Bounds on the lowest ²B₃u and ⁴B₃u levels of He₂H₂³⁺ (60° rhombus, R = 1.5 bohr)

Three electrons move in the continuum around fixed nuclei: He(1), H(1), He(2) and H(2) go round a rhombus of side R, whose angle at He(1) is 60°, where R = 1.5. In atomic units Ĥ = h₁ + h₂ + h₃ + 1/r₁₂ + 1/r₁₃ + 1/r₂₃, with h = −∇²/2 − 2/r_He(1) − 1/r_H(1) − 2/r_He(2) − 1/r_H(2). Energies omit the nuclear repulsion, 1/1.5 + 4·2/1.5 + 4/2.598 ≈ 7.540. The point group is D2h, with He(1) at (1.30, 0, 0), H(1) at (0, 0.75, 0), He(2) at (−1.30, 0, 0) and H(2) at (0, −0.75, 0). In each of the sectors ²B₃u (transforming like x) and ⁴B₃u, the levels are E₀ ≤ E₁ ≤ …, with each multiplet counted once. Enclose E₀.

Bounds are rounded outwards (lower ones and ρ down, upper ones up). Percentage gaps come from the printed numbers.

The simplest bound unites the centres. With the hydrogen-like g_A = −∇²/2 − 6/r_A, h = (1/3)g_He(1) + (1/6)g_H(1) + (1/3)g_He(2) + (1/6)g_H(2), so dropping the repulsion and filling each g's shells gives at least −40.5 for doublets (1s² 2s) and −27 for quartets (1s 2s 2p). The states of h below −0.88 are counted by the eigenvalues above 1 of its Birman–Schwinger kernel. Expanding that in 2024 Sturmians, with a bound on the rest, shows that eigenvalue number 29 is at most 0.986, so there are only 28: 7×ag + 5×b₃u + 5×b₂u + 4×b₁u + 2×b₁g + 2×b₂g + 2×b₃g + au. Gaussian orbitals |i⟩ approximate those, and 2×b₃u + b₂u + 2×ag + b₁g + b₂g + b₃g more allow for correlation. Bounds on their residuals prove h ≥ Σ eᵢ|i⟩⟨i| − 0.88(1 − P), where P projects on all 36. These are the main ones used below, with their radius about the centre of charge, their mean inverse distance from each kind of centre (which shows where they sit) and their e:

orbital | √⟨r²⟩ | ⟨1/r_He(1)⟩ | ⟨1/r_H(1)⟩ | e
1ag | 1.23 | 1.04 | 0.91 | −4.458
1b₃u | 1.45 | 1.27 | 0.69 | −4.030
2ag | 1.47 | 0.98 | 0.91 | −2.906
1b₂u | 1.46 | 0.61 | 1.01 | −2.860
1b₁u | 1.7 | 0.58 | 0.66 | −2.457
3ag | 2.4 | 0.49 | 0.52 | −1.956
1b₁g | 2.1 | 0.57 | 0.56 | −1.913
1b₂g | 2.2 | 0.56 | 0.50 | −1.836
2b₃u | 2.9 | 0.50 | 0.41 | −1.689
4ag | 2.4 | 0.44 | 0.52 | −1.606
5ag | 3.3 | 0.43 | 0.39 | −1.341

Without repulsion a configuration has its bare energy, the sum of its e. Bazley's projection restores part of the repulsion: by Cauchy–Schwarz, 1/r₁₂ is at least the operator that is (Q r₁₂ Q)⁻¹ on a set Q of orbital pairs and 0 elsewhere. One use of it is to split Ĥ into pairs, as half the sum of hᵢ + hⱼ + 2/rᵢⱼ. Each term is then above −7.561 (³B₃u) as a triplet and −7.664 (¹Ag) as a singlet. That gives (3/4)(−7.561 − 7.664) ≥ −11.419 for doublets, which have on average 3/2 pairs of each kind, and (3/2)(−7.561) ≥ −11.342 for quartets, whose three pairs are all triplets. With the three projected repulsions kept together, a state with an electron outside P is only known to lie above the other two electrons' bound plus that electron's −0.88. That is a ceiling on the bounds, at −8.220 − 0.88 = −9.100 for doublets and −8.013 − 0.88 = −8.893 for quartets. With all pairs in Q, the sectors with the lowest bounds are:

sector | lowest configuration | bare | configurations | E₀ ≥
²B₃u | (1ag)² 1b₃u | −4.458 − 4.458 − 4.030 = −12.946 | 2079 | −10.990
²Ag | 1ag (1b₃u)² | −4.458 − 4.030 − 4.030 = −12.518 | 2121 | −10.582
²B₂u | (1ag)² 1b₂u | −4.458 − 4.458 − 2.860 = −11.776 | 2034 | −9.926
²B₁g | 1ag 1b₃u 1b₂u | −4.458 − 4.030 − 2.860 = −11.348 | 1991 | −9.673
²B₁u | (1ag)² 1b₁u | −4.458 − 4.458 − 2.457 = −11.373 | 1888 | −9.622
⁴B₃u | 1ag 1b₃u 2ag | −4.458 − 4.030 − 2.906 = −11.394 | 917 | −9.793
⁴B₁g | 1ag 1b₃u 1b₂u | −4.458 − 4.030 − 2.860 = −11.348 | 943 | −9.769
⁴B₂g | 1ag 1b₃u 1b₁u | −4.458 − 4.030 − 2.457 = −10.945 | 871 | −9.445
⁴B₂u | 1ag 1b₃u 1b₁g | −4.458 − 4.030 − 1.913 = −10.401 | 912 | −9.005
⁴B₁u | 1ag 1b₃u 1b₂g | −4.458 − 4.030 − 1.836 = −10.324 | 874 | −8.963

The next bare energies in ²B₃u are 1ag 1b₃u 2ag at −11.394, (1ag)² 2b₃u at −10.605 and 1ag 1b₃u 3ag at −10.444. The next bare energies in ⁴B₃u are 1ag 1b₃u 3ag at −10.444, 1ag 1b₃u 4ag at −10.094 and 1ag 1b₃u 5ag at −9.829. With Q limited to pairs of the lowest orbitals (28 s in all), the ceiling and the first two levels' bounds are:

orbitals | ²B₃u ceiling | E₀ ≥ | E₁ ≥ | ⁴B₃u ceiling | E₀ ≥ | E₁ ≥
2 | −9.142 | −11.141 | −10.953 | −8.926 | −10.953 | −10.003
3 | −9.135 | −11.092 | −9.985 | −8.908 | −9.985 | −9.891
4 | −9.129 | −11.085 | −9.985 | −8.908 | −9.985 | −9.891
6 | −9.117 | −11.068 | −9.927 | −8.905 | −9.886 | −9.632
9 | −9.116 | −11.049 | −9.628 | −8.901 | −9.868 | −9.628
13 | −9.114 | −11.045 | −9.582 | −8.901 | −9.846 | −9.363
28 | −9.110 | −11.030 | −9.566 | −8.898 | −9.832 | −9.164
32 | −9.102 | −11.010 | −9.502 | −8.896 | −9.801 | −9.155
36 | −9.100 | −10.990 | −9.493 | −8.893 | −9.793 | −9.148

For a normalized ψ of K symmetrized correlated Gaussians, λ = ⟨Ĥ⟩ is an upper bound and r = (Ĥ − λ)ψ is the residual. If λ < ρ ≤ E₁, then (Ĥ − E₀)(Ĥ − ρ) ≥ 0, which gives Temple's E₀ ≥ λ − ‖r‖²/(ρ − λ). Even with half its kinetic energy, h is certified to stay above −7. So with T the electrons' kinetic energy and any s > 0, Ĥ + c ≥ (T + s)/2 for c = 21 + s/2. Dividing the product by Ĥ + c discounts the residual's short wavelengths, and gives the weighted bound E₀ ≥ λ − μ(ρ + c)/(ρ − λ) for a certified μ ≥ 2⟨r|(T + s)⁻¹|r⟩. Both norms are rounded up far enough to cover the rounding of λ.

²B₃u has ρ = −9.493, s = 5 and c = 23.5:

K | λ | ‖r‖² | μ | Temple's bound | weighted bound | seconds
2 | −10.603 | 10.3 | 0.369 | −19.89 | −15.260 | 0.1
4 | −10.767 | 9.53 | 0.226 | −18.25 | −13.252 | 0.3
8 | −10.847 | 6.76 | 0.0977 | −15.84 | −11.858 | 0.8
16 | −10.890 | 3.87 | 0.0316 | −13.67 | −11.207 | 2.0
32 | −10.903 | 2.91 | 0.0115 | −12.97 | −11.018 | 6.8
64 | −10.9075 | 1.40 | 0.00282 | −11.898 | −10.9355 | 24
128 | −10.90858 | 0.753 | 0.000689 | −11.441 | −10.91540 | 99

In the last row ρ − λ = 1.41558, so the weighted bound subtracts 0.000689·14.007/1.41558 ≤ 0.00682.

⁴B₃u has ρ = −9.148, s = 5 and c = 23.5:

K | λ | ‖r‖² | μ | Temple's bound | weighted bound | seconds
2 | −9.554 | 10.9 | 0.261 | −36.5 | −18.781 | 0.1
4 | −9.648 | 7.27 | 0.115 | −24.2 | −12.949 | 0.2
8 | −9.711 | 5.78 | 0.0549 | −20.0 | −11.111 | 0.6
16 | −9.735 | 3.07 | 0.0201 | −14.97 | −10.227 | 1.9
32 | −9.743 | 2.05 | 0.00686 | −13.19 | −9.909 | 7.5
64 | −9.7462 | 1.13 | 0.00172 | −11.64 | −9.7875 | 32
128 | −9.74694 | 0.633 | 0.000378 | −10.81 | −9.75600 | 110

In the last row ρ − λ = 0.59894, so the weighted bound subtracts 0.000378·14.352/0.59894 ≤ 0.00906.

Here are the lower bounds together. In brackets is each one's gap to the best upper bound, relative to the ionization energy (the ion's ground energy, from a separate trial function, less this level's upper bound: −8.196 + 10.908 = 2.712 for ²B₃u) and the mean electron repulsion (1.587 for ⁴B₃u).

method | ²B₃u | ⁴B₃u
united centres | −40.5 (1091%) | −27 (1087%)
bare | −12.946 (75%) | −11.394 (104%)
pairs | −11.419 (19%) | −11.342 (101%)
Bazley, 36 orbitals | −10.990 (3.0%) | −9.793 (2.9%)
Temple | −11.441 (20%) | −10.81 (67%)
weighted | −10.91540 (0.25%) | −9.75600 (0.57%)
E₀ ∈ | [−10.91540, −10.90858] | [−9.75600, −9.74694]

⁴B₃u − ²B₃u is in [1.15258, 1.16846], and the first row whose bound on ⁴B₃u proves that order is "Bazley, 36 orbitals". Adding at least 7.539 for the centres puts ²B₃u above −3.377, at least 1.470 above separated ground-state He + He⁺ + H⁺ + H⁺ (at most −(2 − 5/16)² − 2 ≤ −4.847, by a screened 1s² trial function). Adding at least 7.539 for the centres puts ⁴B₃u above −2.217, at least 2.283 above separated ground-state He⁺ + He⁺ + H + H⁺ (−2 − 2 − 1/2 = −4.5). The lowest doublet is ²B₃u, as the same methods give ²Ag ≥ −10.582, ²B₂u ≥ −9.926, ²B₁g ≥ −9.673 and at least −9.622 in every other sector. With only ⁴B₁g ≥ −9.769 from Bazley's projection, this does not prove ⁴B₃u to be the lowest quartet. The last trial functions have these means, which are not bounds (Σ runs over the electrons or their pairs, and equivalent centres are averaged):

state | kinetic energy | r₁₂ | Σ1/rᵢⱼ | Σ1/r_He(1) | Σ1/r_H(1)
²B₃u | 4.968 | 2.01 | 1.899 | 3.239 | 2.411
⁴B₃u | 6.246 | 2.20 | 1.587 | 3.190 | 2.410